Ising model on the centred rectangular lattice, with J₁, J₂, W and h

The infinite centred rectangular lattice consists of the integer points (x, y) with x + y even, with metric R² = x² + 2y². Each site has a spin σ = ±1, and H = Σ J σᵢσⱼ + Σ W σᵢσⱼσₖ − Σ h σᵢ, counting each pair once, with couplings labelled by symmetry class. W acts on every image of the straight row (0,0), (1,1), (2,2) (2 per site).

class | R² | example | pairs per site
1 | 3 | (0,0) to (1,1) | 2
2 | 4 | (0,0) to (2,0) | 1

Bound the ground-state energy per site, E₀, for (J₁, J₂, W, h) = (6, 1, −1, 22), (6, 5, −3, 8), (3, 1, 1, 1), (4, 3, 1, 1) and (4, −1, 1, 14).

With spatial averages M = ⟨σ⟩, C = ⟨σᵢσⱼ⟩ and T = ⟨σᵢσⱼσₖ⟩, the energy per site is E = 2J₁C₁ + J₂C₂ + 2WT − hM. An inequality that holds in every state of a small cluster can be averaged over all the cluster's symmetry images. That makes it a linear constraint on these moments in any configuration, periodic or not. Below, a, b, c, … are the values on a cluster's sites, in order, and brackets give the classes of their pairs. Each step adds a constraint that the last optimum violates, and minimizes E again. The steps were picked from a wider search, with the final certificate known.

For (6, 1, −1, 22), E = −22M + 12C₁ + C₂ − 2T. Term by term, E ≥ −37 at the moments (M, C₁, C₂, T) = (1, −1, −1, 1).
On the pair a (0,0), b (1,1) [in class 1], L₁ = ⟨(1−a)(1−b)⟩ = 1 − 2M + C₁ ≥ 0. It was −2 at the last optimum; now linear programming gives E ≥ −15 at (0, −1, −1, 1).
On the triangle a (0,0), b (2,0), c (1,1) [ac, bc in class 1; ab in 2], ⟨(a+b+c)²⟩ = 3 + 4C₁ + 2C₂ ≥ 1, as the sum is odd, so L₂ = 1 + 2C₁ + C₂ ≥ 0. It was −2; now E ≥ −14 at (1/2, 0, −1, 1).
On (0,0), (2,0) [in class 2], L₃ = ⟨(1−a)(1−b)⟩ = 1 − 2M + C₂ ≥ 0. It was −1; now E ≥ −41/3 at (1/3, −1/3, −1/3, 1).
On (0,0), (1,1), (2,2), add these lines, whose means follow the arrows:
  −(a + c) → −2M
  ab + bc → 2C₁
  −2abc → −2T
Over 2³ states the least sum is −2, so L₄ = 1 − M + C₁ − T ≥ 0. It was −2/3; now E ≥ −37/3 at (1/3, −1/3, −1/3, 1/3).
On a (0,0), b (2,0), c (−1,1), d (1,1), e (0,2), add:
  −(a + b + c + d + e) → −5M
  ac + ad + bd + ce + de → 5C₁
  ab + cd → 2C₂
  −bde → −T
Over 2⁵ states the least sum is −3, so L₅ = 3 − 5M + 5C₁ + 2C₂ − T ≥ 0. It was −4/3; now E ≥ −12 at (1/2, 0, 0, 1/2).
The certificate is E + 12 = 9L₁ + (1/2)L₃ + (7/4)L₄ + (1/4)L₅, in which no term is negative. From above, a search of periodic cells suggests σ = −1 only at (0,0), with periods (2,2), (2,−2) (4-site cell). Per cell 4 of 8 and 2 of 4 pairs are antiparallel, which matches the optimum, so E₀ = −12.
Relative to the ordering energy (a uniformly random configuration’s energy minus this one’s), 12, the gap went 208%, 25%, 17%, 14%, 2.8%, 0, and dropping one constraint reopens it to 78% (L₁), 8.3% (L₃), 6.5% (L₄) or 2.8% (L₅). For general couplings the multipliers are (2W + h − 2J₂)/2 on L₁, (2J₂ + h − 4J₁ − 2W)/4 on L₃, (h − 4J₁ − 2J₂ − 18W)/8 on L₄ and (4J₁ + 2J₂ + 2W − h)/8 on L₅. Varying h alone, the proof holds for 20 ≤ h ≤ 24. Below 20 the structure is beaten by σ = −1 only where x ≡ 0 mod 2 (2-site cell), with moments (0, −1, 1, 0). Above 24 it is beaten by σ = +1 everywhere, with moments (1, 1, 1, 1).

For (6, 5, −3, 8), E = −8M + 12C₁ + 5C₂ − 6T. With L₁ to L₅, E ≥ −11 at (0, 0, −1, 1).
On a (−2,0), b (0,0), c (2,0), d (−1,1), e (1,1), f (0,2), add:
  −(d + e) → −2M
  bd + be + df + ef → 4C₁
  2de + ab + bc → 4C₂
  −(adf + cef) → −2T
Over 2⁶ states the least sum is −4, so L₆ = 2 − M + 2C₁ + 2C₂ − T ≥ 0. It was −1; now E ≥ −29/3 at (0, −1/3, −1/3, 2/3).
On a (1,−1), b (−2,0), c (0,0), d (2,0), e (−1,1), f (1,1), g (0,2), add:
  −(a + b + c + d + e) → −5M
  2ce + ac + ad + be + cf + eg + fg → 8C₁
  bc + cd + ef → 3C₂
  −(ace + beg + dfg) → −3T
Over 2⁷ states the least sum is −5, so L₇ = 5 − 5M + 8C₁ + 3C₂ − 3T ≥ 0. It was −2/3; now E ≥ −9 at (1/4, 0, −1/2, 3/4).
The certificate is E + 9 = 2L₄ + L₆ + L₇. Take σ = +1 only where x ≡ 0 mod 3 (3-site cell). Per cell 4 of 6 and 2 of 3 pairs are antiparallel, and the moments are (−1/3, −1/3, −1/3, 1), so E₀ = −9.
Relative to the ordering energy, 9, the gap went 22%, 7.4%, 0, and dropping one constraint reopens it to 4.0% (L₄), 5.6% (L₆) or 7.4% (L₇). The simpler choice of σ = −1 only where x ≡ 0 mod 2 (2-site cell) has moments (0, −1, 1, 0), so the certificate's nonzero term is L₆ = 2, and it lies 2 above the lower bound.

For (3, 1, 1, 1), E = −M + 6C₁ + C₂ + 2T. With L₁ to L₇, E ≥ −7 at (0, −1, 1, −1).
On the sites of L₄, add:
  a + c → 2M
  ab + bc → 2C₁
  2abc → 2T
Over 2³ states the least sum is −2, so L₈ = 1 + M + C₁ + T ≥ 0. It was −1; now E ≥ −5 at (0, −1, 1, 0).
The certificate is E + 5 = (3/2)L₁ + L₂ + 2L₈ + (1/2)(1 + C₁). Take σ = −1 only where x ≡ 0 mod 2 (2-site cell). Per cell 4 of 4 and 0 of 2 pairs are antiparallel, which matches the optimum, so E₀ = −5.
Relative to the ordering energy, 5, the gap went 40%, 0, and dropping one constraint reopens it to 4.0% (L₁) or 40% (L₈). Dropping just L₂ costs nothing. As M = −(1/2)L₁ + (1/2)(1 + C₁), any configuration within ε of E₀ has −(1/3)ε ≤ M ≤ ε.

For (4, 3, 1, 1), E = −M + 8C₁ + 3C₂ + 2T. With L₁ to L₈, E ≥ −6 at (1/3, −1/3, −1/3, −1).
The certificate is E + 6 = L₁ + 3L₂ + L₈ + (1 + T). Take σ = −1 only where x ≡ 0 mod 3 (3-site cell). Per cell 4 of 6 and 2 of 3 pairs are antiparallel, which matches the optimum, so E₀ = −6.
Relative to the ordering energy, 6, dropping one constraint reopens the gap to 17% (L₂) or 17% (L₈). Dropping just L₁ costs nothing. For general couplings the multipliers are (2J₁ − 2J₂ + h)/3 on L₁, J₂ on L₂, (4J₁ − 4J₂ − h)/3 on L₈ and (4J₂ + 6W + h − 4J₁)/3 on (1 + T). Varying h alone, the proof holds for −2 ≤ h ≤ 4.

For (4, −1, 1, 14), E = −14M + 8C₁ − C₂ + 2T. With L₁ to L₈, E ≥ −31/3 at (1/3, −1/3, 1, −1).
The certificate is E + 31/3 = (22/3)L₁ + (2/3)L₈ + (1 − C₂) + (4/3)(1 + T). Take σ = −1 only where y ≡ 0 mod 3 (3-site cell). Per cell 4 of 6 and 0 of 3 pairs are antiparallel, which matches the optimum, so E₀ = −31/3.
Relative to the ordering energy, 31/3, dropping one constraint reopens the gap to 80% (L₁) or 6.5% (L₈). As M = 1/3 − (1/3)L₁ + (1/3)L₈ − (1/3)(1 + T), any configuration within ε of E₀ has 1/3 − (1/4)ε ≤ M ≤ 1/3 + (1/2)ε.

The searches whose results were kept took 0.6 s.